A spin-4 Bose gas with collision energies 7, 2, 0, 4, 2: bounds for all particle numbers

N bosons of spin f = 4 share one spatial mode, so each has 9 states. With n_F the number of pairs of total spin F = 0, 2, 4, 6, 8,
H = 7 n₀ + 2 n₂ + 4 n₆ + 2 n₈.
Bound the ground-state energy E_N for every N, and the energy per pair e = lim 2E_N/N².

Bounds are rounded outwards (lower ones down, upper ones up). Gaps and percentages come from the printed numbers.

The energy per pair is linear in the fractions x_F of pairs with each F, and any condensate bounds it from above. In one Zeeman state the x_F are squared Clebsch–Gordan coefficients, and the energies are about 2 for |4⟩, 2.933 for |3⟩, 1.880 for |2⟩, 2.065 for |1⟩ and 2.636 for |0⟩. The lowest has x = (0, 0, 45/143, 14/55, 28/65). Among all superpositions of two Zeeman states, the following have the two lowest interior minima. The state √p |4⟩ + √(1 − p) |−2⟩ has 2 p² + (1344/715) (1 − p)² + (1052/429) p(1 − p), which is at most 1.581 at p = 0.458. The state √p |3⟩ + √(1 − p) |1⟩ has (44/15) p² + (6200/3003) (1 − p)² + (1512/715) p(1 − p), which is at most 1.713 at p = 0.349. Varying all 9 amplitudes gives e ≤ 1.581, with x ≈ (0, 0.060, 0.405, 0.195, 0.340).

For k = 1, …, 8, the rank-k multipole's square, N + 2 Σ R_k(F) n_F with the 6j symbol R_k(F) = 9{4 4 F; 4 4 k}, isn't negative. So G_k = Σ R_k(F) x_F ≥ −1/(N − 1), which tends to 0. Minimizing over the x_F under such conditions bounds e from below. Start from e ≥ 0 at x₄ = 1, and each time impose the violated one that gains most. Bounds come from the unrounded minima.
1. G₄ = (2002 x₀ − 299 x₂ − 467 x₄ + 721 x₆ + 196 x₈)/2002 is −0.233 there. Imposing G₄ ≥ 0 gives e ≥ 1.324, at x₀ ≈ 0.189 and x₄ ≈ 0.811. In its place, G₅ (which was −0.29) would give 0.803, G₁ (which was −0.50) would give 0.769 and G₂ (which was −0.15) would give 0.413.
2. G₅ = (−572 x₀ + 247 x₂ − 166 x₄ + 241 x₆ + 16 x₈)/572 is −0.424 there. Imposing G₅ ≥ 0 gives e ≥ 1.562, at x₂ ≈ 0.103, x₄ ≈ 0.219 and x₈ ≈ 0.678. In its place, G₁ (which was −0.59) would give 1.373.
All 8 now hold. As Σ x_F = 1,
7 x₀ + 2 x₂ + 4 x₆ + 2 x₈ = 886/567 + (308/81) G₄ + (440/189) G₅ + (107/27) x₀ + (214/2457) x₆,
so for every N, (886/567) N(N − 1) − (3476/567) N ≤ 2E_N ≤ 1.581 N(N − 1).

Unrounded, the best condensate has G₁ ≈ 0.028, G₂ ≈ 0.047, G₃ ≈ 0.24, G₄ ≈ 0.00010, G₅ ≈ 0.00020, G₆ ≈ 0.16, G₇ ≈ 0.18, G₈ ≈ 0.071. With its energy rounded up to 1.581, the excess of 0.019 over 1.562 comes from the certificate's terms (multiplier times value in the unrounded state), led by (214/2457)·0.195 for x₆ (89%) and (440/189)·0.000199 for G₅ (2%). The other 9% is rounding and smaller terms.

Any q of the bosons have at least the q-particle ground energy, so that energy per pair also bounds e. It can be taken for the plain H, or after subtracting the best multiples of the G_k.
q | levels | e ≥, plain | e ≥, with G_k | gap | time
2 | 5 | 0.000 | 1.562 | 2.7% | 1 ms
3 | 13 | 0.000 | 1.562 | 2.7% | 60 ms
4 | 33 | 0.792 | 1.564 | 2.4% | 0.2 s
6 | 151 | 0.960 | 1.566 | 2.1% | 0.5 s
8 | 526 | 1.196 | 1.567 | 2.0% | 1 s
Gaps are shares of 103/45 − 1.581, the gain over the mean pair energy. So 1.567 ≤ e ≤ 1.581, with the lower bound from the row q = 8, whose own certificate isn't printed. With the energy capped at that upper bound, the linear program proves that the optimal condensate has x₀ ≤ 0.005 and a spin per boson, √(20 G₁), of 0.17 to 2.72.

At finite N, the bounds on E_N are:
N | ≥ (same certificate) | ≥ (linear program at this N) | ≤ (diagonalization) | ≤ (condensate)
6 | 5.0 | 7.7 | 14.5 | 23.8
8 | 19.2 | 20.6 | 33.6 | 44.3
9 | 28.6 | 29.0 | 43.3 | 57.0
12 | 66.3 | 66.3 | 86.5 | 104.4
16 | 138.4 | 138.4 | 167.9 | 189.8